A ground-state bootstrap for a spin-½ chain of period two with XZ, XX, ZZ and X terms

Each cell n ∈ ℤ has two spins ½, with Pauli matrices (Xₙ, Yₙ, Zₙ) and (X′ₙ, Y′ₙ, Z′ₙ), and

H = Σₙ [X′ₙZₙ₊₁ − 0.5 XₙX′ₙ − ZₙZ′ₙ + 0.5 Xₙ].

Without a trial state, bound ⟨ZₙZₙ₊₁⟩ and the energy per cell, e, in every translation-invariant ground state.

Bounds are rounded outwards (lower ones down, upper ones up). Widths and percentages come from the printed bounds.

A ground state is stationary and no local operator A can lower its energy, so ⟨[H, A]⟩ = 0 and ⟨A†[H, A]⟩ ≥ 0. For example,

[H, Xₙ] = 2i(X′ₙ₋₁Yₙ − YₙZ′ₙ),
[H, Zₙ] = 2i(−0.5Yₙ + 0.5YₙX′ₙ),
[H, X′ₙ] = 2i(−ZₙY′ₙ),
[H, Z′ₙ] = 2i(0.5XₙY′ₙ − Y′ₙZₙ₊₁).

A semidefinite program over locally translation-invariant density matrices on four spins (ordered 1, 1′, 2, …) gives only ⟨ZₙZₙ₊₁⟩ ≥ −1. Each line adds one equation, or the real part of one inequality, rescaled and with its strings translated to the origin. It was picked for its gain and brevity, from up to 12 violated ones tried at that step. Its value at the previous optimum and the program's new bound follow.
- A = Z₁Y₂X′₂: ⟨Z₁Z₂ + Y₁Y₂X′₂ − Z₁Z₂X′₂ − Y₁X′₁Y₂X′₂ + 2Z₁X′₁X₂X′₂⟩ = 0 (was −1.00), and still ⟨ZₙZₙ₊₁⟩ ≥ −1.
- A = 2Y′₁ − iZ₁X′₁ + 2iZ₁Z′₁: ⟨5X₁ − 5X₁X′₁ + 2X₁Z′₁ − 4Y₁Y′₁ − 4Z₁X′₁ − 10Z₁Z′₁ + 16X′₁Z₂ + 4Z′₁Z₂ − 16Z₁Z₂⟩ ≤ −8 (was 16.00), and now ⟨ZₙZₙ₊₁⟩ ≥ −0.980.
- A = 2Z₁ − iY₁X′₁: ⟨5X₁ − 4X′₁ − 5X₁X′₁ + 2X′₁Z₂⟩ ≤ −4 (was −1.90), and now ⟨ZₙZₙ₊₁⟩ ≥ −0.912.
- A = 2Z₁ + iY′₁ + 2Z₁X′₁: ⟨4X′₁ − X₁X′₁ − 2Y₁Y′₁ − 10Z₁Z′₁ + 2X′₁Z₂ + 4Z₁Z′₁Z₂⟩ ≤ −8 (was −4.69), and now ⟨ZₙZₙ₊₁⟩ ≥ −0.820.

Starting afresh from ⟨ZₙZₙ₊₁⟩ ≤ 1:
- A = Z₁Y₂X′₂: ⟨Z₁Z₂ + Y₁Y₂X′₂ − Z₁Z₂X′₂ − Y₁X′₁Y₂X′₂ + 2Z₁X′₁X₂X′₂⟩ = 0 (was 1.00), and still ⟨ZₙZₙ₊₁⟩ ≤ 1.
- A = Z₁Y′₁: ⟨2X′₁ − Y₁Y′₁ + 2Z₁Z′₁Z₂⟩ = 0 (was 0.38), and still ⟨ZₙZₙ₊₁⟩ ≤ 1.
- A = 2Y′₁ − iZ₁X′₁ − 2iZ₁Z′₁: ⟨5X₁ − 5X₁X′₁ − 2X₁Z′₁ − 4Y₁Y′₁ + 4Z₁X′₁ − 10Z₁Z′₁ + 16X′₁Z₂ − 4Z′₁Z₂ + 16Z₁Z₂⟩ ≤ −8 (was 16.00), and now ⟨ZₙZₙ₊₁⟩ ≤ 0.998.
- A = 2X′₁ − 2Z′₁ + iX₁Y′₁: ⟨5X₁X′₁ + 4X₁Z′₁ + 8Z₁X′₁ + 8Z₁Z′₁ − 12X′₁Z₂ − 8Z′₁Z₂ + 8X₁Z₂⟩ ≥ 4 (was 2.63), and now ⟨ZₙZₙ₊₁⟩ ≤ 0.971.

Starting afresh from e ≤ 1.950:
- A = 2Y₁ − iX₁Z′₁ + iZ₁X′₁: ⟨5X₁ − 4X′₁ − 10X₁X′₁ − 12Y₁Y′₁ − 14Z₁Z′₁ + 12X′₁Z₂ − 8X′₁Z′₂⟩ ≤ −12 (was 39.79), and now e ≤ 0.391.
- A = X₁ + 2X′₁ + iZ₁Y′₁: ⟨X₁ + 4X₁X′₁ + 8Y₁Y′₁ − 12Z₁Z′₁ + 4X′₁Z₂⟩ ≤ −8 (was 18.11), and now e ≤ −0.281.
- A = 2Z₁ − iX₁Y′₁ − iY₁X′₁: ⟨5X₁ − 4X′₁ − 6X₁X′₁ + 2Y₁Y′₁ + 4Z₁Z′₁ + 6X′₁Z₂ + 4X′₁Z′₂⟩ ≤ −4 (was 11.44), and now e ≤ −0.787.

The state may be averaged over complex conjugation and over the Pauli strings that commute with H, which settles many equations. With the remaining ones that fit the window (for single strings A within it), and the inequalities of all A on k adjacent spins, the bounds are as follows. Widths are those of e, relative to the estimate |e| ≈ 1.94562 from the trial state below.

spins | k | equations | ⟨ZₙZₙ₊₁⟩ | e | width / |e| | time
3 | 1 | 3 | −0.955 to 0.996 | −2.064 to −0.222 | 95% | 0.08 s
4 | 2 | 26 | −0.222 to 0.654 | −1.950 to −1.611 | 17% | 0.2 s
5 | 3 | 66 | 0.125 to 0.149 | −1.945866 to −1.9436 | 0.12% | 4 s

A matrix-product state of bond dimension 16 has ⟨ZₙZₙ₊₁⟩ = 0.1376 and proves e ≤ −1.94562. On five spins:

conditions | ⟨ZₙZₙ₊₁⟩
equations only | −0.859 to 0.920
equations, k = 1 | −0.751 to 0.913
equations, k = 2 | −0.178 to 0.612
equations, k = 3 | 0.125 to 0.149
e ≤ −1.94562 only | 0.085 to 0.164
equations, k = 3, e ≤ −1.94562 | 0.126 to 0.140

The interval from commutators, of width 0.024, is 3.3 times narrower than the one from the trial energy, of width 0.079. On five spins positivity alone gives e ≥ −1.946099, and commutators raise that to −1.945866, closing about 49% of its gap to −1.94562. Without a trial state, the best bounds are 0.125 ≤ ⟨ZₙZₙ₊₁⟩ ≤ 0.149 and −1.945866 ≤ e ≤ −1.9436. They come from the first table's row for five spins. The programs' certificates are not printed.